The one-dimensional soft-Coulomb model of [Li–H]⁺

Three electrons on a continuous line repel by w(r) = 1/√(r² + 1), in atomic units. Fixed nuclei of charges 3 and 1 at x = −2 and 2 attract each with v(x) = −3/√((x + 2)² + 1) − 1/√((x − 2)² + 1). E is the lowest doublet, and E′ the lowest quartet. Nuclear repulsion is not included.

Bounds, including those on v and orbital energies, are rounded outwards (lower ones down, upper ones up). Gaps come from the printed numbers.

Cutting the line at ±12 with Neumann conditions can only lower E, and v ≥ −0.370 outside. With one, two or three electrons out there, their repulsion dropped and the rest bounded as below, the energy is at least −4.406 − 0.370 = −4.776, −2.588 − 2 × 0.370 = −3.328 or −3 × 0.370 = −1.110. So a lower bound for |x| < 12 holds on the whole line, up to −4.776.

At the nuclei, v(−2) = −3 − 1/√17 = −3.243 and v(2) = −3/√17 − 1 = −1.728. Inside the cuts, orbitals 1 to 5 have energies of at least −2.588, −1.684, −1.385, −1.032, −0.756. Dropping w gives E ≥ −2 × 2.588 − 1.684 = −6.860.

A preliminary trial state gives E ≤ −5.3. Bazley's inequality w ≥ P[P(w + c)⁻¹P]⁻¹P − c holds for any projection P and shift c > 0. If P keeps the orbital products with energy under the cutoff −5.3 + 3c, all others stay at or above −5.3, and a finite matrix gives the bound. Projected singly, the pairs in the orbitals (1,1,2), even or odd under exchange, would trade means for harmonic means:
pair | number | ⟨w⟩ | 1/⟨1/(w + 0.2)⟩ − 0.2
(1,1) even | 1 | 0.790 | 0.749
(1,2) odd | 1.5 | 0.558 − 0.075 ≈ 0.483 | 0.441
(1,2) even | 0.5 | 0.558 + 0.075 ≈ 0.633 | 0.553
First order is about −6.860 + 0.790 + 1.5 × 0.483 + 0.5 × 0.633 ≈ −5.029. The cutoff −4.7 keeps 29 doublets and gives −5.321. The best trial state's main configurations in the first eight orbitals have these uncertified weights.
orbitals | energy | in that matrix's lowest state | in the best trial state
(1,1,3) | −2 × 2.588 − 1.385 = −6.561 | 0.4710 | 0.4697
(1,1,2) | −2 × 2.588 − 1.684 = −6.860 | 0.4440 | 0.4421
(1,1,4) | −2 × 2.588 − 1.032 = −6.208 | 0.0675 | 0.0670
(1,2,3) | −2.588 − 1.684 − 1.385 = −5.657 | 0.0078 | 0.0080
(1,1,5) | −2 × 2.588 − 0.756 = −5.932 | 0.0034 | 0.0033
(1,2,4) | −2.588 − 1.684 − 1.032 = −5.304 | 0.0015 | 0.0021
(1,3,4) | −2.588 − 1.385 − 1.032 = −5.005 | 0.0015 | 0.0020
all others | – | 0.0033 | 0.0058

Rayleigh–Ritz with walls at ±12 gives upper bounds, and gaps are relative to w's effect, 1.55.
c | cutoff | Neumann states | lower | upper | gap | time
0.2 | −4.7 | 29 | −5.321 | −5.302 | 1.2% | 30 ms
0.5 | −3.8 | 84 | −5.3118 | −5.3057 | 0.39% | 40 ms
1 | −2.3 | 357 | −5.3087 | −5.3070 | 0.11% | 0.15 s
1.5 | −0.8 | 972 | −5.30791 | −5.30738 | 0.034% | 0.83 s
So −5.30791 ≤ E ≤ −5.30738. Removing electrons in turn (the least spin is lowest, by Lieb–Mattis) leaves [Li–H]²⁺ in [−4.40564, −4.40563], costing 0.90174 to 0.90228, then [Li–H]³⁺ in [−2.58767, −2.58766], costing 1.81796 to 1.81798.

The same method encloses the other state.
state | bound without w (inside the cuts) | main orbitals and weight | lower | upper | minus E
lowest quartet | −5.657 | (1,2,3), 89% | −4.55965 | −4.55948 | [0.74773, 0.74843]

Moving the two nuclei gives:
distance | nuclear repulsion | that plus E | E′ − E
3 | 3w(3) = 0.9487 | [−4.5702, −4.5685] | [0.80328, 0.80535]
3.5 | 3w(3.5) = 0.8242 | [−4.5791, −4.5775] | [0.76935, 0.77138]
4 | 3w(4) = 0.727607 | [−4.58031, −4.57977] | [0.74773, 0.74843]
4.5 | 3w(4.5) = 0.6508 | [−4.5799, −4.5783] | [0.7325, 0.7353]
5.5 | 3w(5.5) = 0.5367 | [−4.5755, −4.5739] | [0.7179, 0.7209]
So along this path the total has a local minimum between 3.5 and 5.5.